Bazley against Temple for (Σ⁻, p̄, ¹⁶O)

With rounded mass ratios and Coulomb forces alone, (Σ⁻, p̄, ¹⁶O) has masses 5/4, 1 and 16 and charges −1, −1 and 8. In the 3D continuum (ħ = 1),
H = 0.4p₁² + p₂²/2 + p₃²/32 + 1/r₁₂ − 8/r₁₃ − 8/r₂₃.
E is the bottom of the spectrum at zero total momentum.

Final and intermediate bounds are rounded outwards (lower ones down, upper ones up), with the masses around a fixed centre rounded up. Gaps come from the printed bounds.

1. Bazley's projection. Since p₃² = (p₁ + p₂)² = p₁²/5 − p₂²/4 + (5/4)(0.8p₁ + p₂)², the kinetic energy is at least that of masses 1.24 and 1.02 around a fixed centre. Without 1/r₁₂ the ground state is exp(−9.92r₁₃ − 8.16r₂₃), at −39.68 − 32.64 = −72.32, and the next level is 24.48 higher. That alone gives E ≥ −72.32. The bare ground state has ⟨r₁₂⟩ = 3/19.84 + 3/16.32 − (3·9.92² + 7·9.92·8.16 + 3·8.16²)/(2·18.08³) ≤ 0.2453, so by Cauchy–Schwarz 1/r₁₂ is at least 1/0.2453 times its projector. That lifts this one state and leaves the next level where it is.
E ≥ −72.32 + min(1/0.2453, 24.48) ≥ −68.244. It also shows that H's second level is at least −47.84.

2. Unscreened exponents. For ψ = exp(−9.28r₁₃ − 7.53r₂₃),
Hψ/ψ = −67.260913125 + 0.004/r₁₃ + 0.000625/r₂₃ + 1/r₁₂ − 4.3674·cos θ, with θ the angle at 3.
1/r₁₃ has mean and standard deviation 9.28, and 1/r₂₃ has 7.53; cos θ has mean 0 and variance 1/3. These are independent. Particle 2's cloud has the potential 1/r − (7.53 + 1/r)e^(−15.06r), and ⟨1/r₁₂²⟩ = ∫k dk/((1 + k²/344.4736)(1 + k²/226.8036))².
⟨1/r₁₂⟩ = 9.28·7.53·(9.28² + 3·9.28·7.53 + 7.53²)/16.81³ ≈ 5.1849297
⟨1/r₁₂²⟩ = 2·69.8784²·142.8193/29.4175² − 8·69.8784⁴·ln(9.28/7.53)/29.4175³ ≈ 45.980677, so Var(1/r₁₂) ≈ 19.097
⟨1/(r₁₂r₁₃)⟩ = 9.28²·7.53·24.34/16.81² ≈ 55.856803, so their covariance is about 7.7407
⟨1/(r₁₂r₂₃)⟩ = 7.53²·9.28·26.09/16.81² ≈ 48.582133, so their covariance is about 9.5396
⟨cos θ/r₁₂⟩ = 69.8784²/16.81³ ≈ 1.0280
H's mean is −67.260913125 + 0.004·9.28 + 0.000625·7.53 + 5.1849297, between −62.035 and −62.034, so E ≤ −62.034. Its variance, about (0.004·9.28)² + (0.000625·7.53)² + 4.3674²/3 + 19.097 + 0.008·7.7407 + 0.00125·9.5396 − 8.7348·1.0280, is at most 16.56.
Temple's inequality, mean − variance/(second level − mean), gives E ≥ −62.035 − 16.56/(62.034 − 47.84) ≥ −63.202.

3. Screened exponents. For ψ = exp(−9r₁₃ − 7.2r₂₃),
Hψ/ψ = −62.47125 − 0.2375/r₁₃ − 0.35/r₂₃ + 1/r₁₂ − 4.05·cos θ.
1/r₁₃ has mean and standard deviation 9, and 1/r₂₃ has 7.2.
⟨1/r₁₂⟩ = 9·7.2·(9² + 3·9·7.2 + 7.2²)/16.2³ ≈ 4.987654
⟨1/r₁₂²⟩ = 2·64.8²·132.84/29.16² − 8·64.8⁴·ln(9/7.2)/29.16³ ≈ 42.56113, so Var(1/r₁₂) ≈ 17.684
⟨1/(r₁₂r₁₃)⟩ = 9²·7.2·23.4/16.2² = 52, so their covariance is about 7.1111
⟨1/(r₁₂r₂₃)⟩ = 7.2²·9·25.2/16.2² = 44.8, so their covariance is about 8.8889
⟨cos θ/r₁₂⟩ = 64.8²/16.2³ ≈ 0.98765
H's mean is −62.47125 − 0.2375·9 − 0.35·7.2 + 4.987654, between −62.142 and −62.141, so E ≤ −62.141. Its variance, about (0.2375·9)² + (0.35·7.2)² + 4.05²/3 + 17.684 − 0.475·7.1111 − 0.7·8.8889 − 8.1·0.98765, is at most 16.48.
Temple's inequality gives E ≥ −62.142 − 16.48/(62.141 − 47.84) ≥ −63.295.

4. Retuned exponents, aimed at Temple's bound. For ψ = exp(−9.2r₁₃ − 7.4r₂₃),
Hψ/ψ = −65.59225 − 0.065/r₁₃ − 0.1375/r₂₃ + 1/r₁₂ − 4.255·cos θ.
1/r₁₃ has mean and standard deviation 9.2, and 1/r₂₃ has 7.4.
⟨1/r₁₂⟩ = 9.2·7.4·(9.2² + 3·9.2·7.4 + 7.4²)/16.6³ ≈ 5.114451
⟨1/r₁₂²⟩ = 2·68.08²·139.4/29.88² − 8·68.08⁴·ln(9.2/7.4)/29.88³ ≈ 44.74736, so Var(1/r₁₂) ≈ 18.590
⟨1/(r₁₂r₁₃)⟩ = 9.2²·7.4·24/16.6² ≈ 54.55097, so their covariance is about 7.4980
⟨1/(r₁₂r₂₃)⟩ = 7.4²·9.2·25.8/16.6² ≈ 47.16880, so their covariance is about 9.3219
⟨cos θ/r₁₂⟩ = 68.08²/16.6³ ≈ 1.0132
H's mean is −65.59225 − 0.065·9.2 − 0.1375·7.4 + 5.114451, between −62.094 and −62.093, so E ≤ −62.093. Its variance, about (0.065·9.2)² + (0.1375·7.4)² + 4.255²/3 + 18.590 − 0.13·7.4980 − 0.275·9.3219 − 8.51·1.0132, is at most 13.86.
Temple's inequality gives E ≥ −62.094 − 13.86/(62.093 − 47.84) ≥ −63.067.

Result: −63.067 ≤ E ≤ −62.141. Relative to the trial state's total binding, 62.141, the gaps are 16.4% (no repulsion), 9.8% (Bazley), 1.7% (Temple, unscreened exponents), 1.9% (Temple, screened exponents) and 1.5% (Temple, retuned exponents). A large basis gives −62.189 (uncertified), 0.878 above the lower bound and 0.048 below the upper. By Eckart's inequality, the ground state's weight in exp(−9r₁₃ − 7.2r₂₃) is at least (62.141 − 47.84)/(63.067 − 47.84) ≥ 0.939.